How low can the lattice energy of rigid-ion TiBr₄ be, over all crystal structures?

Ions are modelled as classical hard spheres with central point charges: Ti⁴⁺ of radius 0.6 Å and Br⁻ of radius 1.95 Å. Two ions that don't overlap have the energy Z_i Z_j/r, with r in Å, so the unit is e²/(4πε₀ Å), about 14.4 eV. The radii only define a model, which needn't reproduce a real compound. Bound E₀, the infimum of the Ewald energy per formula unit over all periodic arrangements with the composition TiBr₄, at any density and with any cell.

Bounds are rounded outwards (lower ones down, upper ones up). Gaps and the bounds on M come from the printed energy bounds.

Onsager spreads each charge over its ion's surface. By Newton's theorem no pair energy changes, and the total with the self-energies Z²/(2R) is a nonnegative field energy. So E₀ ≥ −(16/0.6 + 4/1.95)/2 ≈ −(26.6667 + 2.0513)/2 ≥ −14.36. Shells of like sign may overlap, since that only lowers their repulsion. So the cations' shells can grow by δ if the anions' shrink by δ. The best δ solves 16/(0.6 + δ)² = 4/(1.95 − δ)², and δ = 1.1 gives E₀ ≥ −(16/1.7 + 4/0.85)/2 ≈ −(9.4118 + 4.7059)/2 ≥ −7.06.

The contact distances are Ti–Ti 1.2, Ti–Br 2.55, Br–Br 3.9, and the radius ratio is 0.31. Each structure type (or its antitype) below has its free parameters tuned within a range and is shrunk until ions touch. Only the nearest shells are listed.
type | Br around Ti | touching, to 0.5% | volume (Å³) | E, at most
SiF₄ | 4 at 2.55, 4 at 3.92 | Ti–Br, Br–Br | 209 | −5.042
SnF₄ (c/a = 2) | 6 at 2.76, 8 at 4.78 | Br–Br | 168 | −5.031
The first is I-43m with a = 7.473, Ti at (0, 0, 0), Br at (0.197, 0.197, 0.197).
The SiF₄ type lies 2.018 above the better smearing bound. No shells overlap in it, so all of that is field energy.

More generally, replace each pair energy by a smooth h_ij(r) that is no larger beyond contact. If the matrix of Fourier transforms ĥ_ij(k) is positive semidefinite, the sum of h over all pairs and self-pairs is a sum of squares over k, so E₀ ≥ −[h_TiTi(0) + 4h_BrBr(0)]/2. A semidefinite program takes h_ij as a Gaussian-smoothed pair energy plus a polynomial in r² times a Gaussian, and interval arithmetic verifies it. Its dual is the relaxed optimum, a set of neighbour shells (uncertified, and counted only above 0.02 neighbours) that no crystal need have. Gaps are relative to the best lattice energy found.
method | Br touching Ti | h_TiTi(0), h_BrBr(0) | lower bound | gap | seconds (per Gaussian width)
ionic radii | – | 26.667, 0.513 | −14.36 | 185% | –
shifted radii | – | 9.412, 1.176 | −7.06 | 40% | –
degree 3 | 6.46 | 6.345, 1.216 | −5.605 | 11% | 0.2
degree 7 | 5.99 | 6.532, 1.103 | −5.472 | 8.5% | 0.2
degree 15 | 5.95 | 6.528, 1.098 | −5.460 | 8.3% | 0.5
degree 23 | 5.95 | 6.5287, 1.0975 | −5.460 | 8.3% | 0.8
So −5.460 ≤ E₀ ≤ −5.042.

nearest shells | relaxed optimum | SiF₄ type
Ti around Ti | 3.45 at 5.56, 12.5 at 7.15 | 8 at 6.47, 6 at 7.47
Br around Ti | 5.95 at 2.55, 27.6 at 5.84 | 4 at 2.55, 4 at 3.92
Br around Br | 11.2 at 3.90, 18.7 at 6.20 | 6 at 3.90, 3 at 4.16
Without the hard cores between like charges, the bound falls to −6.38, and the optimum has Br–Br pairs at 2.23.

Write E = −4M/2.55, so that M is the Madelung constant at the contact distance. The SiF₄ type has M ≥ 3.214, and no arrangement of these ions has M > 3.481.